The mixture A₃B₃C₂ in a one-dimensional trap, with Gaussian forces

Three bosons A of mass 6, three bosons B of mass 1 and two bosons C of mass 1 move in ℝ, each with p²/2m + ½mx² (ħ = ω = 1). A pair at distance r has V = exp(−r²/4) for AA, V = −0.5 exp(−r²/4) for AB, V = 2 exp(−r²/4) for AC, V = −exp(−r²/4) for BB, V = −0.5 exp(−r²/4) for BC and V = −0.5 exp(−r²/4) for CC. E is the ground-state energy.

Bounds, including those on the pairs' levels, are rounded outwards (lower ones down, upper ones up). The gap and percentages come from the printed numbers.

The total mass is 18 + 3 + 2 = 23. Post's identity makes H − 1/2 a sum of pair terms ½wp² + ½kr² + V, with k = mm′/23 and w = (m + m′)²/(23mm′). Bazley's projection certifies their levels.
pair | number | k | w | √(wk) | first order | level ≥
AA | 3 | 36/23 | 4/23 | 0.5217 | 0.2609 + 0.9608 | 1.2186
AB | 9 | 6/23 | 49/138 | 0.3043 | 0.1522 − 0.4399 | −0.2945
AC | 6 | 6/23 | 49/138 | 0.3043 | 0.1522 + 1.7598 | 1.4565
BB | 3 | 1/23 | 4/23 | 0.08696 | 0.0435 − 0.8165 | −0.8538
BC | 6 | 1/23 | 4/23 | 0.08696 | 0.0435 − 0.4082 | −0.3939
CC | 1 | 1/23 | 4/23 | 0.08696 | 0.0435 − 0.4082 | −0.3939
So E ≥ 0.5 + 3 × 1.2186 − 9 × 0.2945 + 6 × 1.4565 − 3 × 0.8538 − 6 × 0.3939 − 0.3939 = 4.9256.

The internal kinetic energy of A₃, B₃ and C₂ can be reshared, since any normalized mix of pᵢ − P/N, pⱼ − P′/N′ and two species' relative momentum is conjugate to r, with P and P′ their total momenta. A share s from N bosons of total mass M gives like pairs w = 4s/M, and n unlike pairs √w = Σ√(s(N − 1)²/Mn) + √((M + M′)²/23MM′n). A gives 0.59 (was 18/23) to AA, 0.24 (was 3/23) to AB and 0.17 (was 2/23) to AC; B gives 0.46 (was 18/23) to AB, 0.39 (was 3/23) to BB and 0.15 (was 2/23) to BC; C gives 0.58 (was 18/23) to AC, 0.26 (was 3/23) to BC and 0.16 (was 2/23) to CC (0.79 s to optimize).
pair | w, rounded down | √(wk) | first order | level ≥
AA | 0.59 × 2/9 ≥ 0.13111 | 0.4530 | 0.2265 + 0.9657 | 1.1894
AB | [√(0.24 × 2/81) + √(0.46 × 4/27) + √(49/1242)]² ≥ 0.28800 | 0.274099 | 0.1370 − 0.4450 | −0.3144
AC | [√(0.17 × 1/27) + √(0.58 × 1/12) + √(50/621)]² ≥ 0.33983 | 0.2977 | 0.1489 + 1.7641 | 1.4519
BB | 0.39 × 4/3 ≥ 0.52000 | 0.1504 | 0.0752 − 0.7323 | −0.7563
BC | [√(0.15 × 2/9) + √(0.26 × 1/12) + √(25/828)]² ≥ 0.25354 | 0.1050 | 0.0525 − 0.3948 | −0.3735
CC | 0.16 × 2 ≥ 0.32000 | 0.1180 | 0.0590 − 0.3860 | −0.3592
Now E ≥ 0.5 + 3 × 1.1894 − 9 × 0.3144 + 6 × 1.4519 − 3 × 0.7563 − 6 × 0.3735 − 0.3592 = 5.0809.

From above take exp(−½Σar²), with a = 1.4 for AA, 0.33 for AB, −0.024 for AC, 0.16 for BB, 0.098 for BC and 0.21 for CC. A pair has ⟨r²⟩ = (1/2)R and ⟨exp(−r²/4)⟩ = (1 + R/4)^(−1/2), where R is its resistance in a network of conductances a. Modes within A have stiffness 3 × 1.4 + 3 × 0.33 − 2 × 0.024 = 5.142, within B have stiffness 3 × 0.33 + 3 × 0.16 + 2 × 0.098 = 1.666 and within C have stiffness −3 × 0.024 + 3 × 0.098 + 2 × 0.21 = 0.642. Energies are rounded up.
pair | R | (1/4)a(1/m + 1/m′) | (1/4)kR | ⟨V⟩ | all such pairs
AA | 2/5.142 ≈ 0.38895 | 0.1167 | 0.1522 | 0.9547 | 3.6708
AB | (2/3)/5.142 + (2/3)/1.666 + 1/2.7793 ≈ 0.8896 | 0.0963 | 0.0581 | −0.4522 | −2.6802
AC | (2/3)/5.142 + (1/2)/0.642 + 1/0.346826 ≈ 3.7918 | −0.0070 | 0.2473 | 1.4330 | 10.0398
BB | 2/1.666 ≈ 1.200 | 0.0800 | 0.0131 | −0.8770 | −2.3517
BC | (2/3)/1.666 + (1/2)/0.642 + 1/0.4367 ≈ 3.469 | 0.0490 | 0.0378 | −0.3659 | −1.6746
CC | 2/0.642 ≈ 3.115 | 0.1050 | 0.0339 | −0.3748 | −0.2359
With the centre of mass, E ≤ 7.2682.

So 5.0809 ≤ E ≤ 7.2682. The gap 2.1873 is 11% of the trial state's Σ|⟨V⟩| = 20.7, and resharing closed 7% of Post's. Gaussians of the unrounded widths overshoot the reshared levels by totals of 0.0053 for AA, 0.0111 for AB, 1.5048 for AC, 0.0021 for BB, 0.3820 for BC and 0.0440 for CC, leaving 0.2380 for the trial state's extra kinetic energy and rounding. Repulsion wins, as E is above the free 4.

Changing only AB gives:
V for AB | A's share to AB | Post | reshared | upper
0.5 exp(−r²/4) | 0.061 | 12.806 | 13.150 | 15.177
−0.25 exp(−r²/4) | 0.2 | 6.948 | 7.128 | 9.293
−exp(−r²/4) | 0.31 | 0.820 | 0.951 | 3.168